Six pairs in 12 levels of a triaxial oscillator, with two bands

A grain has 12 twofold levels at ε₁, …, ε₁₂ = 0, 1.5, 2, 3, 4, 4.5, 6.5, 7, 7.5, 9, 10, 11. With b_i† creating a pair in level i and n_i = b_i†b_i = 0 or 1, H = Σ 2ε_i n_i − Σ G_ij b_i†b_j, where G_ij = 0.8 among odd levels, 0.4 among even ones and 0.1 between the two. Bound the lowest energy E of 12 electrons that are all paired (924 states).

Bounds are rounded outwards (lower ones down, upper ones up). Gaps come from the printed numbers.

The best single filling of six levels gives E ≤ 30 − 3.6 = 26.4. Second-order perturbation theory lowers that by 0.8²/5 + 0.8²/7 + 0.8²/9 + 0.8²/11 + … (36 terms) ≈ 0.724, to 25.676, which the bounds below show to be over E. ⟨H⟩ is linear in the positive matrix P_ij = ⟨b_i†b_j⟩ of trace 6, and a single pair's energies are ≥ −1.32, 2.43, 3.12, 5.57, …, so E ≥ 6·(−1.32) = −7.92. Yang's cap of 6·7/12 = 7/2 on P's eigenvalues gives E ≥ (7/2)·(−1.32) + (5/2)·2.43 ≥ 1.45.

Projected BCS gives E ≤ 25.532 and diagonalization gives E ≤ 25.381, a gain of 1.019 on the single filling, and gaps are shares of that. Minimizing ⟨H⟩ under more and more conditions that every state obeys (⪰ 0 marks a Gram matrix) gives lower bounds:
(1) P ⪰ 0, ⟨n_i⟩ ≤ 1 and Σ⟨n_i⟩ = 6 (78 moments, 30 ms): E ≥ 12.867, gap 1228%. This optimum has |P(1,2)| = 1.00, above √((1 − ⟨n₁⟩)(1 − ⟨n₂⟩)) = √((1 − 1.00)(1 − 1.00)), which (2) forbids.
(2) Holes, ⟨b_i b_j†⟩ ⪰ 0 (78 moments, 30 ms): E ≥ 25.300, gap 7.9%.
(3) Positive density matrices for all 66 sets of two levels (144 moments, 0.2 s): E ≥ 25.300, no gain to these digits.
(4) ⟨n_i n_j⟩ ⪰ 0 and Σ_j ⟨n_i n_j⟩ = 6⟨n_i⟩ (144 moments, 0.2 s): E ≥ 25.324, gap 5.6%. This optimum violates (5), with the eigenvalue −0.010 at k = 8.
(5) The 24 matrices ⟨m b_i†b_j + (1 − m) b_j b_i†⟩ ⪰ 0, with m = n_k or 1 − n_k and i, j ≠ k (144 moments, 0.3 s): E ≥ 25.329, gap 5.1%.
(6) Both halves of (5) separately, with Σ_(k≠i,j) ⟨n_k b_i†b_j⟩ = 5 P_ij for i ≠ j (804 moments, 0.8 s): E ≥ 25.356, gap 2.5%.
At (5), dropping (2) gives 25.287, (3) gives 25.300 and (4) gives 25.305.

Some of the moments at some of these optima (uncertified), beside the trial states':
optimum | (1) | (2) | (4) | (6) | projected BCS | diagonalization
⟨n₁⟩ | 1.00 | 0.98 | 0.98 | 0.98 | 0.98 | 0.98
⟨n₃⟩ | 1.00 | 0.96 | 0.97 | 0.97 | 0.97 | 0.97
⟨n₄⟩ | 1.00 | 0.99 | 0.99 | 0.99 | 1.00 | 0.99
⟨n₅⟩ | 1.00 | 0.90 | 0.92 | 0.92 | 0.92 | 0.92
⟨n₆⟩ | 0.37 | 0.97 | 0.96 | 0.98 | 0.99 | 0.98
⟨n₇⟩ | 0.30 | 0.10 | 0.09 | 0.08 | 0.07 | 0.07
⟨n₈⟩ | 0.05 | 0.02 | 0.02 | 0.02 | 0.01 | 0.02
⟨n₉⟩ | 0.18 | 0.06 | 0.05 | 0.05 | 0.04 | 0.04
⟨n₁₀⟩ | 0.02 | 0.01 | 0.01 | 0.01 | 0.002 | 0.01
⟨n₁₂⟩ | 0.01 | 0.004 | 0.004 | 0.004 | 0.001 | 0.003
P(6,1) | 0.61 | 0.02 | 0.02 | 0.01 | 0.01 | 0.01
P(6,5) | 0.61 | 0.04 | 0.05 | 0.03 | 0.03 | 0.03
P(6,7) | 0.33 | 0.09 | 0.12 | 0.08 | 0.08 | 0.06
P(6,8) | 0.13 | 0.10 | 0.11 | 0.10 | 0.02 | 0.10
P(6,12) | 0.06 | 0.04 | 0.04 | 0.04 | 0.01 | 0.04
P's top eigenvalue | 6.00 | 1.26 | 1.24 | 1.20 | 1.18 | 1.18

So E is 25.356 to 25.381, with the lower bound from step (6), whose own certificate isn't printed. Other sectors are bounded by separate runs of step (6) and of the trial states. With levels 6 and 7 blocked by single electrons (energy 4.5 + 6.5) and five pairs in the rest, the total is 28.302 to 28.306. Breaking that pair changes the energy by 2.921 to 2.950, against 2 without interaction. With levels 5 and 7 blocked by single electrons (energy 4 + 6.5) and five pairs in the rest, the total is 29.322 to 29.325. Breaking that pair changes the energy by 3.941 to 3.969, against 2.5 without interaction.